Four estimates tested against bounds for Rydberg atoms with blockade on a graph of eight sites and twelve bonds

The bonds ⟨ij⟩ are 1–2, 1–3, 1–4, 2–5, 2–6, 3–6, 3–7, 4–6, 4–8, 5–7, 5–8, 7–8. Each atom is 0 or 1 (excited, at energy δ), and bonded atoms are never both excited. Each allowed flip has amplitude −g. On which side of the lowest eigenvalue E₀ do the usual estimates from three moments of a state φ fall?
  (a) g = 3; δ = 2; φ is built from a configuration of lowest energy
  (b) g = 1; δ = −1; φ is built from a configuration of lowest energy

Bounds are rounded outwards (lower ones down, upper ones up), while estimates and Ritz values are rounded to the nearest. Percentages come from the rounded numbers as printed.

(a) No off-diagonal element is positive, so by Perron–Frobenius some ground state is nonnegative and has every symmetry. Up to the site permutations (2 3 4)(5 7 8), (1 6) and (2 3)(5 7), the amplitudes (with their weights) are ψ₁ on 00000000 (1), ψ₂ on 10000000 (2), ψ₃ on 01000000 (3), ψ₄ on 00001000 (3), ψ₅ on 10001000 (6), ψ₆ on 10000100 (1), ψ₇ on 01100000 (3), ψ₈ on 01000010 (6), ψ₉ on 10001100 (3), ψ₁₀ on 01110000 (1), ψ₁₁ on 01100001 (3). The weight w counts the configurations that share an amplitude. H is symmetric for the squared norm Σ wψ², and ⟨H⟩ = Σ wψ(Hψ)/Σ wψ². On the amplitudes, H acts as
  (Hψ)₁ = −6ψ₂ − 9ψ₃ − 9ψ₄
  (Hψ)₂ = −3ψ₁ + 2ψ₂ − 9ψ₅ − 3ψ₆
  (Hψ)₃ = −3ψ₁ + 2ψ₃ − 6ψ₇ − 6ψ₈
  (Hψ)₄ = −3ψ₁ + 2ψ₄ − 6ψ₅ − 6ψ₈
  (Hψ)₅ = −3ψ₂ − 3ψ₄ + 4ψ₅ − 3ψ₉
  (Hψ)₆ = −6ψ₂ + 4ψ₆ − 9ψ₉
  (Hψ)₇ = −6ψ₃ + 4ψ₇ − 3ψ₁₀ − 3ψ₁₁
  (Hψ)₈ = −3ψ₃ − 3ψ₄ + 4ψ₈ − 3ψ₁₁
  (Hψ)₉ = −6ψ₅ − 3ψ₆ + 6ψ₉
  (Hψ)₁₀ = −9ψ₇ + 6ψ₁₀
  (Hψ)₁₁ = −3ψ₇ − 6ψ₈ + 6ψ₁₁

φ = (1, 0, 0, 0, 0, 0, 0, 0, 0, 0, 0) has Hφ = (0, −3, −3, −3, 0, 0, 0, 0, 0, 0, 0) and H²φ = (72, −6, −6, −6, 18, 18, 18, 18, 0, 0, 0). Its means of H, H² and H³ are 0, 72, 144, so its energy is η = 0, with variance σ² = 72 and third central moment κ = 144. In the span of φ and Hφ, the Ritz values are η + y ± √(y² + σ²) with y = κ/(2σ²), here 1 ± √(1 + 72) ≈ −7.544, 9.544, and φ's squared overlap with the lower state is p = [1 + y/√(y² + σ²)]/2 ≈ 0.559.

For any positive ψ, the lowest level is a weighted average of the entry-by-entry ratios Hψ/ψ, as the overlap of ψ with that nonnegative ground state shows. So the least ratio is a lower bound (Barta), while ⟨H⟩ is an upper bound. ψ = (49, 22, 22, 21, 10, 13, 12, 10, 6, 7, 6) gives Hψ = (−519, −232, −235, −225, −107, −134, −123, −107, −63, −66, −60), with ratios of about −10.59, −10.55, −10.68, −10.71, −10.7, −10.31, −10.25, −10.7, −10.5, −9.43, −10. The least gives E₀ ≥ −75/7 ≥ −10.7143, and ⟨H⟩ = (−25431 − 10208 − 15510 − 14175 − 6420 − 1742 − 4428 − 6420 − 1134 − 462 − 1080)/(2401 + 968 + 1452 + 1323 + 600 + 169 + 432 + 600 + 108 + 49 + 108) = −8701/821 ≤ −10.5980.

Hence −10.7143 ≤ E₀ ≤ −10.5980, a gap of 1.1% of the trial energy's depth below the best unsymmetrized configuration (at 0). Numerically (uncertified) E₀ ≈ −10.6006, so the lower bound has 98% of the slack.

Set against that enclosure, the estimates from φ (with the Ritz values and p unrounded) are
  Weinstein, η − σ: −8.485, above E₀
  Temple, η − σ²/(β − η) with the upper Ritz value for β: −7.544, above E₀
  Davidson, which multiplies the lower Ritz value's gain on η by 2 − p: −10.875, below E₀
  connected moments, η − σ⁴/κ: −36.000, below E₀
Temple's formula has returned the lower Ritz value, an upper bound: it needs a β that is at most the second level. Weinstein's interval η ± σ always holds some level, but here not the lowest.

(b) Now
  (Hψ)₁ = −2ψ₂ − 3ψ₃ − 3ψ₄
  (Hψ)₂ = −ψ₁ − ψ₂ − 3ψ₅ − ψ₆
  (Hψ)₃ = −ψ₁ − ψ₃ − 2ψ₇ − 2ψ₈
  (Hψ)₄ = −ψ₁ − ψ₄ − 2ψ₅ − 2ψ₈
  (Hψ)₅ = −ψ₂ − ψ₄ − 2ψ₅ − ψ₉
  (Hψ)₆ = −2ψ₂ − 2ψ₆ − 3ψ₉
  (Hψ)₇ = −2ψ₃ − 2ψ₇ − ψ₁₀ − ψ₁₁
  (Hψ)₈ = −ψ₃ − ψ₄ − 2ψ₈ − ψ₁₁
  (Hψ)₉ = −2ψ₅ − ψ₆ − 3ψ₉
  (Hψ)₁₀ = −3ψ₇ − 3ψ₁₀
  (Hψ)₁₁ = −ψ₇ − 2ψ₈ − 3ψ₁₁

φ = (0, 0, 0, 0, 0, 0, 0, 0, 1, 0, 0) has Hφ = (0, 0, 0, 0, −1, −3, 0, 0, −3, 0, 0) and H²φ = (0, 6, 0, 2, 5, 15, 0, 0, 14, 0, 0). Its means of H, H² and H³ are −9/3, 42/3, −201/3, so η = −3, with σ² = 5 and κ = 5. The Ritz values are −5/2 ± √(1/4 + 5) ≈ −4.791, −0.209, and p ≈ 0.609.

ψ = (51, 39, 39, 34, 29, 50, 41, 28, 38, 44, 34) gives Hψ = (−297, −227, −228, −199, −169, −292, −238, −163, −222, −255, −199), with ratios of about −5.82, −5.82, −5.85, −5.85, −5.83, −5.84, −5.80, −5.82, −5.84, −5.80, −5.85. The least gives E₀ ≥ −199/34 ≥ −5.8530, and ⟨H⟩ = (−15147 − 17706 − 26676 − 20298 − 29406 − 14600 − 29274 − 27384 − 25308 − 11220 − 20298)/(2601 + 3042 + 4563 + 3468 + 5046 + 2500 + 5043 + 4704 + 4332 + 1936 + 3468) ≤ −5.8304.

Hence −5.8530 ≤ E₀ ≤ −5.8304, a gap of 0.80% of the trial energy's depth below the best unsymmetrized configuration (at −3). Numerically E₀ ≈ −5.8306, so the lower bound has over 99% of the slack.

Set against that enclosure, the estimates from φ (with the Ritz values and p unrounded) are
  Weinstein: −5.236, above E₀
  Temple: −4.791, above E₀
  Davidson: −5.491, above E₀
  connected moments: −8.000, below E₀